Spectral gap of a quantum graph with twelve vertices and 19 wires

The wires are AB, BD, CI, EF, GH, GK, HJ of length 1; AC, AK, CE, DE, FG, FH, JL of length 2; BG, CH, DI, FI, JK of length 4. The Hamiltonian is −d²/dx², with ψ continuous and outgoing slopes that add up to zero at each vertex, so λ₁ = 0. Bound the gap λ₂. Does deleting a wire raise it or lower it?

Bounds are rounded outwards (lower ones down, upper ones up). Percentages and ratios come from the printed bounds.

Cutting JL disconnects the graph, so rearrangement compares it only with an interval of the same length 41 (Nicaise): λ₂ ≥ π²/1681 ≥ 0.00587.

From above, take ψ linear on each wire, with A = −2, B = −3, C = −4, D = −5, E = −3, F = −1, G = 3, H = 4, I = −6, J = 9, K = 4, L = 12.

wire | ℓ | ∫ψ′² | ∫ψ | ∫ψ²
AB | 1 | 1 | −5/2 | 19/3
AC | 2 | 2 | −6 | 56/3
AK | 2 | 18 | 2 | 8
BD | 1 | 4 | −4 | 49/3
BG | 4 | 9 | 0 | 12
CE | 2 | 1/2 | −7 | 74/3
CH | 4 | 16 | 0 | 64/3
CI | 1 | 4 | −5 | 76/3
DE | 2 | 2 | −8 | 98/3
DI | 4 | 1/4 | −22 | 364/3
EF | 1 | 4 | −2 | 13/3
FG | 2 | 8 | 2 | 14/3
FH | 2 | 25/2 | 3 | 26/3
FI | 4 | 25/4 | −14 | 172/3
GH | 1 | 1 | 7/2 | 37/3
GK | 1 | 1 | 7/2 | 37/3
HJ | 1 | 25 | 13/2 | 133/3
JK | 4 | 25/4 | 26 | 532/3
JL | 2 | 9/2 | 21 | 222
all | 41 | 501/4 | −3 | 830

With its mean removed, λ₂ ≤ (501/4)/(830 − (−3)²/41) = 20541/136084 ≤ 0.1510.

On all such functions, ∫ψ′² − 0.147∫ψ² has the diagonal (1.755, 1.956, 1.809, 1.407, 1.755, 1.809, 2.358, 2.358, 1.059, 1.407, 1.407, 0.402) and the off-diagonals −1.0245 for ℓ = 1, −0.549 for ℓ = 2 and −0.348 for ℓ = 4. Of its pivots 1.76, 1.36, 1.56, 0.597, 0.888, 0.627, 0.673, −6.13, 5.07, 0.921, 0.819, 0.014, one is negative, so these functions' gap exceeds 0.147. The rest of a general ψ vanishes at the vertices, adds its energy without a cross term, and costs at least π²/16. By Cauchy–Schwarz, 1/λ₂ ≤ 1/0.147 + 16/π², so λ₂ ≥ 0.1187. Dividing the wires into equal elements, the same two arguments give:

length | nodes | lower | upper | width/upper | time
1 | 34 | 0.1342 | 0.1362 | 1.5% | 3 ms
1/2 | 75 | 0.13451 | 0.13498 | 0.35% | 7 ms
1/4 | 157 | 0.13457 | 0.13469 | 0.089% | 20 ms
1/8 | 321 | 0.134589 | 0.134618 | 0.022% | 70 ms

On a wire of length ℓ, a solution of energy k² is fixed by its end values, which allows an exact count. The number of levels below k² is Σ⌊kℓ/π⌋ plus the number of negative Gaussian pivots of the vertex matrix with diagonal Σ cot kℓ and off-diagonals −1/sin kℓ.

Here every kℓ is below π, so only the pivots count.

k | pivots, A to L | count
0.36687 | 4.82, 3.70, 4.26, 1.61, 2.46, 1.76, 1.71, −18.4, 13.8, 2.49, 2.06, 1.3×10⁻⁵ | 1
0.36688 | 4.82, 3.70, 4.26, 1.61, 2.46, 1.76, 1.70, −18.4, 13.8, 2.49, 2.06, −0.00013 | 2

The count alone gives 0.1345935 ≤ λ₂ ≤ 0.1346010, and its lower bound is 23 times the first one.

Deleting a wire removes both a connection and some length. The same count is repeated for each wire that lies on a loop.

deleted | trial ψ at its vertices | new λ₂ ≥ | new λ₂ ≤ | change of midpoint
CH | −4, 4 | 0.11710 | 0.11711 | −13%
AK | −2, 4 | 0.10512 | 0.10513 | −22%
BG | −3, 3 | 0.12511 | 0.12512 | −7.0%
FH | −1, 4 | 0.11404 | 0.11405 | −15%
FI | −1, −6 | 0.13363 | 0.13364 | −0.71%
HJ | 4, 9 | 0.058326 | 0.058327 | −57%
JK | 9, 4 | 0.15523 | 0.15524 | +15%
FG | −1, 3 | 0.12216 | 0.12217 | −9.2%
AC | −2, −4 | 0.12798 | 0.12799 | −4.9%
BD | −3, −5 | 0.10940 | 0.10941 | −19%
CI | −4, −6 | 0.11195 | 0.11196 | −17%
DE | −5, −3 | 0.13454 | 0.13455 | −0.04%
EF | −3, −1 | 0.11044 | 0.11045 | −18%
AB | −2, −3 | 0.12665 | 0.12666 | −5.9%
CE | −4, −3 | 0.13724 | 0.13725 | +2.0%
DI | −5, −6 | 0.15501 | 0.15502 | +15%
GH | 3, 4 | 0.12671 | 0.12672 | −5.9%
GK | 3, 4 | 0.13161 | 0.13162 | −2.2%

Among these, the largest rise is 15%, for JK, and the largest fall is 57%, for HJ.